Two-electron density-matrix bounds for 1,3,4-thiadiazole (C₂H₂N₂S), (12e, 12o)

The model geometry is planar C2v, with these bond lengths in Å: C1–N1, C2–N2 1.28; each C–S 1.74; N1–N2 1.32; C1–H1, C2–H2 1.07. Angles: C2–S–C1 85°, H1–C1–S 122°. H is the Coulomb Hamiltonian of 12 electrons in the 12 natural orbitals of a ¹A₁ CASSCF/cc-pVDZ solution, with 16 inner orbitals (9 a₁, 2 b₁, 5 b₂) kept full. This finite model is defined by its integrals in double precision, and its lower bounds say nothing about the continuum.

Orbitals (C2v labels; main atomic weights):
1 (b₂): σ(C–H); H 1s 39%, C 2p 33%
2 (a₁): σ(C–S, C–H); C 2p 47%, H 1s 29%
3 (a₁): σ(C–S, C–H); S 3p 40%, C 2s 25%, C 2p 20%
4 (b₂): σ(C–S); S 3p 44%, C 2p 42%
5 (b₁): π(C–N, N–N); N 2p 76%, C 2p 22%
6 (a₂): π(C–N); C 2p 65%, N 2p 34%
7 (b₁): π*(C–N, C–S); C 2p 65%, N 2p 23%
8 (a₂): π*(C–N, N–N); N 2p 65%, C 2p 35%
9 (b₂): σ*(C–S); S 3p 48%, C 2p 26%
10 (a₁): σ*(C–S, C–H); C 2s 26%, S 3p 21%, C 2p 21%
11 (b₂): σ*(C–H); H 1s 54%, C 2p 32%
12 (a₁): σ*(C–S, C–H); H 1s 39%, C 2p 35%

The determinant Φ with occupations |222222000000⟩ lies at −583.2872 hartree. E is H's lowest singlet eigenvalue, in millihartree (mEh) from there, and −E will be called the correlation energy. How closely does each positivity condition bound E, and what does it forbid?

Energy bounds are rounded outwards (lower ones down, upper ones up). The gaps and percentages that follow come from the printed numbers, and are rounded down where marked ≥.

⟨H⟩ is linear in the one- and two-electron density matrices (the moments), so its minimum under conditions that every state obeys is a lower bound, here certified in interval arithmetic. The minimizing moments are called the optimum. With annihilators a, occupations n = a†a and their total N, ⟨B†B⟩ ≥ 0 for any linear combination B of monomials aa (D), a†a† (Q) or a†a (G). For aaa (T1) or a†aa (T2), the three-electron terms cancel in ⟨B†B + BB†⟩ ≥ 0. The moments are spin-invariant, and obey the sum rules ⟨X(N − 12)⟩ = ⟨XS_z⟩ = 0 for X = 1 or a†a. So the 12 electrons form 21 singlet and 45 triplet pairs, as do the 12 holes. The 1,446 distinct moments fill blocks of these sizes.
operators | A₁ | A₂ | B₁ | B₂
D, Q, spin 0 | 26 | 16 | 16 | 20
D, Q, spin 1 | 14 | 16 | 16 | 20
G, spin 0 | 40 | 32 | 32 | 40
G, spin 1 | 40 | 32 | 32 | 40
T1, spin 1/2 | 148 | 138 | 138 | 148
T1, spin 3/2 | 52 | 58 | 58 | 52
T2, spin 1/2 | 448 | 416 | 416 | 448
T2, spin 3/2 | 200 | 196 | 196 | 200

H couples Φ by V = 132 mEh to a function with occupations |222211110000⟩ that lies Δ = 997 above it, so those two alone reach about Δ/2 − √(V² + Δ²/4) = −17. Full CI (57,008 ¹A₁ functions) gives a state Ψ with the leading weights |222222000000⟩ 0.891, |222211110000⟩ 0.027, |222220200000⟩ 0.016, |222202020000⟩ 0.0081, |222220020000⟩ 0.0071, |221122001100⟩ 0.0037 and occupations 1.982, 1.982, 1.980, 1.973, 1.946, 1.910, 0.081, 0.065, 0.025, 0.024, 0.018, 0.016. Ψ proves E ≤ −139.426 and is numerically exact, so a lower bound's gap to that is its own slack. Among cheaper upper bounds, CISD (193 functions) gives −128.2, CISDT (1,523 functions) gives −129.1 and CISDTQ (7,174 functions) gives −138.99.

In the ladder, Pauli caps each spin orbital at one electron. An eigenvalue is the least value of a condition's mean square over B with coefficients of norm 1, and the last column has those below −10⁻⁵ of the next two conditions, at each optimum.
conditions | E ≥ | gap | gap over −E | seconds | eigenvalues
D | −12001 | 11861.574 | 8507% | 1 | Q −5.0, G −30
D+Pauli | −8306 | 8166.574 | 5857% | 1.1 | Q −1.0, G −10
DQ | −4096 | 3956.574 | 2838% | 1.0 | G −5.0, T1 −0.50
DG | −169.2 | 29.774 | 21% | 1.3 | Q −0.043, T1 −0.041
DQG | −161.8 | 22.374 | 16% | 1.8 | T1 −0.011, T2 −0.022
DQG+T1 | −146.64 | 7.214 | 5.2% | 4.9 | T2 −0.0063
DQG+T2 | −140.042 | 0.616 | 0.44% | 38 | –
DQG+T1+T2 | −140.041 | 0.615 | 0.44% | 46 | –

D alone lets orbital 1 [σ(C–H)] hold 5.42 electrons, and Pauli closes 31% of the D gap.

The D+Pauli optimum violates Q, for example on orbitals 1 [σ(C–H)] and 6 [π(C–N)]. For B = a†₁↑a†₆↓, B†B = (1−n₁↑)(1−n₆↓) = 1 − n₁↑ − n₆↓ + n₁↑n₆↓ has the mean 0.001 in Ψ, but −0.761 in that optimum. In all, Q closes 52% of the D+Pauli gap. Imposing this inequality alone gives E ≥ −8279, or 0.6% of the gain from Q. All of Q on these 2 orbitals gives E ≥ −8249, or 1.4% of that gain.

The DQ optimum violates G, for example on orbitals 11 [σ*(C–H)] and 12 [σ*(C–S, C–H)]. For B = a†₁₁↑a₁₂↑, B†B = (1−n₁₁↑)n₁₂↑ = n₁₂↑ − n₁₁↑n₁₂↑ has the mean 0.008 in Ψ, but −1.520 in that optimum. In all, G closes 99.4% of the DQ gap. Imposing this inequality alone gives E ≥ −4090, or 0.2% of the gain from G. All of G on these 2 orbitals gives E ≥ −4089, or 0.2% of that gain.

The DG optimum violates Q, for example on orbitals 5 [π(C–N, N–N)] and 8 [π*(C–N, N–N)]. Take B₁ = a†₅↑a†₈↓ and B₂ = a†₅↓a†₈↑.
rounded mean of | Ψ | DG
B₁†B₁ = (1−n₅↑)(1−n₈↓) = 1 − n₅↑ − n₈↓ + n₅↑n₈↓ | 0.008 | −0.002
B₂†B₂ = (1−n₅↓)(1−n₈↑) = 1 − n₅↓ − n₈↑ + n₅↓n₈↑ | 0.008 | −0.002
B₁†B₂ = a₈↓a₅↑a†₅↓a†₈↑ = a†₅↓a†₈↑a₈↓a₅↑ | 0.004 | 0.005
The last column's −0.002 for B₁ is already impossible, and the cross term makes it worse. For B = B₁ − B₂, ⟨B†B⟩ = −0.002 − 0.002 − 2×0.005 = −0.014, against 0.008 in Ψ. In all, Q closes 25% of the DG gap. Imposing this 2×2 block alone gives E ≥ −168.5, or 9.5% of the gain from Q. All of Q on these 2 orbitals gives E ≥ −168.5, or 9.5% of that gain.

The DQG optimum violates T1, for example on orbitals 5 [π(C–N, N–N)], 6 [π(C–N)] and 8 [π*(C–N, N–N)]. For B = a₈↑a₆↑a₅↑ (braces are anticommutators), {B†, B} = n₅↑n₆↑n₈↑ + (1−n₅↑)(1−n₆↑)(1−n₈↑) = 1 − n₅↑ − n₆↑ − n₈↑ + n₅↑n₆↑ + n₅↑n₈↑ + n₆↑n₈↑ has the mean 0.001 in Ψ, but −0.006 in that optimum. In all, T1 closes 68% of the DQG gap. Imposing this inequality alone gives E ≥ −161.2, or 4.0% of the gain from T1. All of T1 on these 3 orbitals gives E ≥ −160.7, or 7.3% of that gain.

The DQG optimum violates T2, for example on orbitals 5 [π(C–N, N–N)], 6 [π(C–N)], 7 [π*(C–N, C–S)] and 8 [π*(C–N, N–N)]. Take B₁ = a†₇↓a₈↑a₆↑ and B₂ = a†₈↓a₈↑a₅↑.
rounded mean of | Ψ | DQG
{B₁†, B₁} = n₆↑(1−n₇↓)n₈↑ + (1−n₆↑)n₇↓(1−n₈↑) = n₇↓ − n₆↑n₇↓ + n₆↑n₈↑ − n₇↓n₈↑ | 0.026 | 0.023
{B₂†, B₂} = n₅↑n₈↑(1−n₈↓) + (1−n₅↑)(1−n₈↑)n₈↓ | 0.019 | 0.010
{B₁†, B₂} = −[n₈↑ + (1−n₈↑)]a†₆↑a†₈↓a₇↓a₅↑ = −a†₆↑a†₈↓a₇↓a₅↑ | 0.021 | 0.021
In the last column the cross term's size exceeds the Cauchy–Schwarz limit √(0.023×0.010) = 0.015. For B = B₁ − B₂, ⟨B†B + BB†⟩ = 0.023 + 0.010 − 2×0.021 = −0.009, against 0.003 in Ψ. In all, T2 closes 97% of the DQG gap. Imposing this 2×2 block alone gives E ≥ −161.3, or 2.3% of the gain from T2. All of T2 on these 4 orbitals gives E ≥ −159.28, or 12% of that gain.

The DQG+T1 optimum violates T2, for example on orbitals 5 [π(C–N, N–N)], 6 [π(C–N)], 7 [π*(C–N, C–S)] and 8 [π*(C–N, N–N)]. Take B₁ = a†₈↓a₆↑a₅↑, B₂ = a†₅↓a₈↑a₆↑ and B₃ = a†₅↓a₇↑a₅↑.
rounded mean of | Ψ | DQG+T1
{B₁†, B₁} = n₅↑n₆↑(1−n₈↓) + (1−n₅↑)(1−n₆↑)n₈↓ = n₈↓ + n₅↑n₆↑ − n₅↑n₈↓ − n₆↑n₈↓ | 0.92956 | 0.93393
{B₂†, B₂} = (1−n₅↓)n₆↑n₈↑ + n₅↓(1−n₆↑)(1−n₈↑) | 0.03047 | 0.02836
{B₃†, B₃} = n₅↑(1−n₅↓)n₇↑ + (1−n₅↑)n₅↓(1−n₇↑) | 0.00793 | 0.00600
{B₁†, B₂} = [n₆↑ + (1−n₆↑)]a†₅↑a†₅↓a₈↓a₈↑ = a†₅↑a†₅↓a₈↓a₈↑ | −0.09312 | −0.10034
{B₁†, B₃} = [n₅↑ + (1−n₅↑)]a†₅↓a†₆↑a₈↓a₇↑ = a†₅↓a†₆↑a₈↓a₇↑ | 0.06030 | 0.06112
{B₂†, B₃} = [(1−n₅↓) + n₅↓]a†₆↑a†₈↑a₇↑a₅↑ = a†₆↑a†₈↑a₇↑a₅↑ | −0.01390 | −0.01289
For B = B₁ − 9B₂ − 26B₃, the last column gives ⟨B†B + BB†⟩ = 0.93393 + 81×0.02836 + 676×0.00600 + 18×0.10034 − 52×0.06112 − 468×0.01289 = −0.11755, against 0.79367 in Ψ. In all, T2 closes 91% of the DQG+T1 gap. Imposing this 3×3 block alone gains next to nothing. All of T2 on these 4 orbitals gives E ≥ −146.59, or 0.8% of the gain from T2.

The optima's moments, here and above, are uncertified. In this selection, n with no arrow counts both spins, and S is an orbital's spin.
rounded mean of | Ψ | DQG+T1+T2 | DQG+T1 | DQG | DQ
n₁ | 1.982 | 1.981 | 1.980 | 1.978 | 1.000
n₂ | 1.982 | 1.981 | 1.979 | 1.978 | 1.000
n₃ | 1.980 | 1.979 | 1.977 | 1.973 | 1.000
n₄ | 1.973 | 1.972 | 1.967 | 1.968 | 1.000
n₅ | 1.946 | 1.945 | 1.944 | 1.934 | 1.000
n₆ | 1.910 | 1.910 | 1.907 | 1.903 | 1.000
n₇ | 0.081 | 0.081 | 0.085 | 0.093 | 1.000
n₈ | 0.065 | 0.065 | 0.067 | 0.071 | 1.000
n₉ | 0.025 | 0.025 | 0.029 | 0.031 | 1.000
n₁₀ | 0.024 | 0.024 | 0.027 | 0.029 | 1.000
n₁₁ | 0.018 | 0.018 | 0.019 | 0.023 | 1.000
n₁₂ | 0.016 | 0.017 | 0.017 | 0.020 | 1.000
a†₇↑a†₇↓a₆↓a₆↑ | −0.127 | −0.126 | −0.122 | −0.125 | −0.112
a†₈↑a†₈↓a₅↓a₅↑ | −0.093 | −0.094 | −0.100 | −0.129 | −0.016
a†₈↑a†₈↓a₆↓a₆↑ | −0.084 | −0.085 | −0.086 | −0.096 | 0.054
S₇·S₈ | −0.018 | −0.018 | −0.016 | −0.008 | 0.588
S₅·S₆ | −0.017 | −0.017 | −0.016 | −0.011 | 0.211

So −140.041 ≤ E ≤ −139.426. CISD provably holds at least 128.2/161.8 ≥ 79.2% of the correlation energy by DQG, and 128.2/140.041 ≥ 91.5% by DQG+T1+T2.